Delsarte–Yudin bounds for 146 particles on the sphere S⁴ with the long-range repulsion −r

N = 146 classical particles lie on the unit sphere in ℝ⁵, and r is the chord between two. The energy E sums −r over all 10585 pairs, and E₀ is its minimum.

Bounds are rounded outwards (lower ones down, upper ones up). Gaps come from the printed bounds, and shares of the gap are rounded so that they add up.

With t = x·y = 1 − r²/2, a pair has f(t) = −(2 − 2t)^(1/2). The zonal polynomials of S⁴ are P₁ = t, P₂ = (5t² − 1)/4, P₃ = (7t³ − 3t)/4, P₄ = (21t⁴ − 14t² + 1)/8, P₅ = (33t⁵ − 30t³ + 5t)/8, P₆ = (429t⁶ − 495t⁴ + 135t² − 5)/64, … By the addition theorem, each structure factor S_k = 1 + (1/73) Σ_pairs P_k(t) is a sum of squares. For h = Σ c_k P_k,
E = 10658 c₀ − 73 h(1) + Σ_pairs (f − h) + 73 Σ_(k≥1) c_k S_k,
so E₀ ≥ 10658 c₀ − 73 h(1) if h ≤ f and c₁, c₂, … ≥ 0.

Where should h touch f? The uniform moments are ⟨t^j⟩ = 0, 1/5, 0, 3/35, 0, 1/21, 0, 1/33, 0, … If S₁ to S_m vanished, a particle's 145 partners would have Σ t^j = 146⟨t^j⟩ − 1 = −1, 141/5, −1, 403/35, −1, 125/21, −1, 113/33, −1, … up to j = m. Rule m, the Gauss or Radau quadrature for these sums, puts w partners at each root t of a polynomial. As f's derivatives are nonnegative, its Hermite interpolant there is an h ≤ f. Each has c_k ≥ 0, and proves E₀ ≥ 73 Σ w f. The last column is the rule's own 1 + Σ w P_(m+1)(t), which no real configuration can make negative. All entries are calculated from the unrounded t and w.
m | polynomial | t (w) | f(t) | lower bound | S_(m+1)
1 | 145t + 1 | −0.007 (145) | −1.419 | −15021 | −35
2 | (t + 1)(90t − 17) | −1 (23.88), 0.189 (121.12) | −2.000, −1.274 | −14748 | −39
3 | 175t² + 5t − 34 | −0.455 (71.29), 0.427 (73.71) | −1.706, −1.071 | −14640.0 | −16
4 | (t + 1)(119t² − 29t − 17) | −1 (7.02), −0.275 (82.58), 0.519 (55.4) | −2.000, −1.597, −0.9808 | −14619.2 | −17
5 | 441t³ + 35t² − 179t − 5 | −0.665 (32.35), −0.028 (75.77), 0.613 (36.88) | −1.825, −1.434, −0.8798 | −14607.90 | −8.1
6 | (t + 1)(609t³ − 133t² − 203t + 19) | −1 (2.7), −0.527 (44.8), 0.090 (68.32), 0.655 (29.19) | −2.000, −1.747, −1.349, −0.8310 | −14604.96 | −7.8
7 | 504t⁴ + 105t³ − 301t² − 35t + 19 | −0.780 (15.17), −0.330 (51.03), 0.213 (55.88), 0.689 (22.92) | −1.887, −1.631, −1.255, −0.7884 | −14603.511 | −3.1
8 | (t + 1)(627t⁴ − 18t³ − 342t² + 6t + 19) | −1 (1.08), −0.690 (22.11), −0.241 (50.94), 0.260 (49.94), 0.700 (20.93) | −2.000, −1.838, −1.576, −1.217, −0.7746 | −14603.227 | −0.63
9 | 1353t⁵ + 1155t⁴ − 810t³ − 630t² + 65t + 35 | −0.938 (2.34), −0.659 (22.98), −0.224 (50.01), 0.266 (48.95), 0.701 (20.72) | −1.969, −1.821, −1.565, −1.211, −0.7732 | −14603.207 | 6.6
At m = 10, the rule has a root outside (−1, 1). Rule 9 has S₁₁ = 3.1, S₁₂ = −4.1, S₁₃ = 0.37, S₁₄ = 1.8, S₁₅ = 1.0.

For an explicit h of degree 5, round the nodes to −0.7, −0.7, 0, 0, 0.6, 0.6 (doubled where h is tangent). Calculated unrounded and shown to 6 decimals, f's divided differences are
order 0: −1.843909, −1.843909, −1.414214, −1.414214, −0.894427, −0.894427
order 1: 0.542326, 0.61385, 0.707107, 0.866311, 1.118034
order 2: 0.102178, 0.133223, 0.26534, 0.419539
order 3: 0.044351, 0.101628, 0.256999
order 4: 0.044059, 0.119516
order 5: 0.058044
h = −1.843909 + 0.542326(t + 0.7) + 0.102178(t + 0.7)² + 0.044351(t + 0.7)²t + 0.044059(t + 0.7)²t² + 0.058044(t + 0.7)²t²(t − 0.6)
= −1.414214 + 0.707107t + 0.168793t² + 0.085719t³ + 0.090494t⁴ + 0.058044t⁵
= −1.372698 + 0.757663 P₁ + 0.183298 P₂ + 0.079135 P₃ + 0.034474 P₄ + 0.014071 P₅.
Here f − h = (t + 0.7)²t²(t − 0.6)² f⁽⁶⁾(ξ)/720 ≥ 0, h(1) = −0.304057 and E₀ ≥ −14608.1.

Rule 9 violates S₁₂ ≥ 0. Linear programs go further, with h ≤ f proved in interval arithmetic.
degree | k > 9 held at S_k ≈ 0 | nearest shells t (w) with w ≥ 0.01, uncertified | lower bound | next S_k ≤ −0.002 (k ≤ 28) | seconds
12 | 12 | −0.147 (35.32), 0.278 (46.45), 0.702 (20.45) | −14603.188 | S₁₃ = −1.8 | 0.04
13 | 11, 12, 13 | −0.018 (21.91), 0.292 (42.21), 0.703 (20.21) | −14603.176 | S₁₄ = −0.35 | 0.04
14 | 11, 12, 13, 14 | 0.004 (21.51), 0.296 (41.1), 0.704 (20.15) | −14603.173 | S₂₁ = −0.066 | 0.05
21 | 11, 12, 13, 14, 21 | 0.005 (21.43), 0.296 (41.05), 0.704 (20.15) | −14603.172 | S₂₃ = −0.038 | 0.06
28 | 11, 12, 13, 14, 21, 23 | 0.005 (21.44), 0.296 (41.05), 0.704 (20.15) | −14603.172 | – | 0.08

The best of 197 numerical descents has, numerically, 146 inequivalent sites, with t from −0.999 to 0.791. Its verified energy gives −14603.172 ≤ E₀ ≤ −14602.953. Random positions average −14516.57, so the correlation energy (the amount that the upper bound saves) is 86.38. Relative to the correlation energy, the gap is 484% at degree 1, 168% at 2, 43% at 3, 19% at 4, 5.7% at 5, 2.3% at 6, 0.65% at 7, 0.32% at 8, 0.29% at 9, 0.27% at 12, 0.26% at 13, 0.25% at 14, 0.25% at 21 and 0.25% at 28.

Of the remaining gap of 0.219, Σ (f − h) supplies 55.9% (all shares are uncertified, and from unrounded values). Here the trial's pairs are assigned to the relaxed optimum's nearest shell in t:
r | partners, relaxed | partners, trial | share of gap
0.770 | 20.1 | 20.95 | 45.7%
1.186 | 41.1 | 38.68 | 8.3%
1.411 | 21.4 | 25.85 | 0.6%
1.612 | 41.3 | 32.07 | 0.2%
1.745 | 0.47 | 11.7 | under 0.1%
1.844 | 18.2 | 9.11 | under 0.1%
1.895 | 1.53 | 5.77 | 0.3%
2.000 | 0.91 | 0.88 | 0.8%
The S_k supply 44.1%, with 12.0% from those that the next table leaves out. Forbidding P_k at degree 28 adds the last column to the relative gap. A 0 means zero within the solvers' tolerance.
k | c_k | relaxed S_k | trial S_k | share of gap | loss
1 | 0.760 | 0 | 8.3×10⁻¹¹ | under 0.1% | 4600%
2 | 0.190 | 0 | 4.0×10⁻⁶ | under 0.1% | 392%
7 | 0.00508 | 0 | 0.026 | 4.4% | 1.6%
8 | 0.00129 | 0 | 0.23 | 9.8% | 0.19%
9 | 0 | 0.39 | 2.0 | 0% | 0
10 | 0 | 6.8 | 3.3 | 0% | 0
11 | 0.000326 | 0 | 0.87 | 9.5% | 0.0039%
12 | 0.000500 | 0 | 0.50 | 8.4% | 0.038%

No slack term can exceed the gap, so a ground state has every r ≥ 0.01 (by interval bounds on the last f − h; the trial's least is 0.646) and S₁ ≤ 0.219/(73c₁) ≤ 0.0040, or |Σx| ≤ 0.77.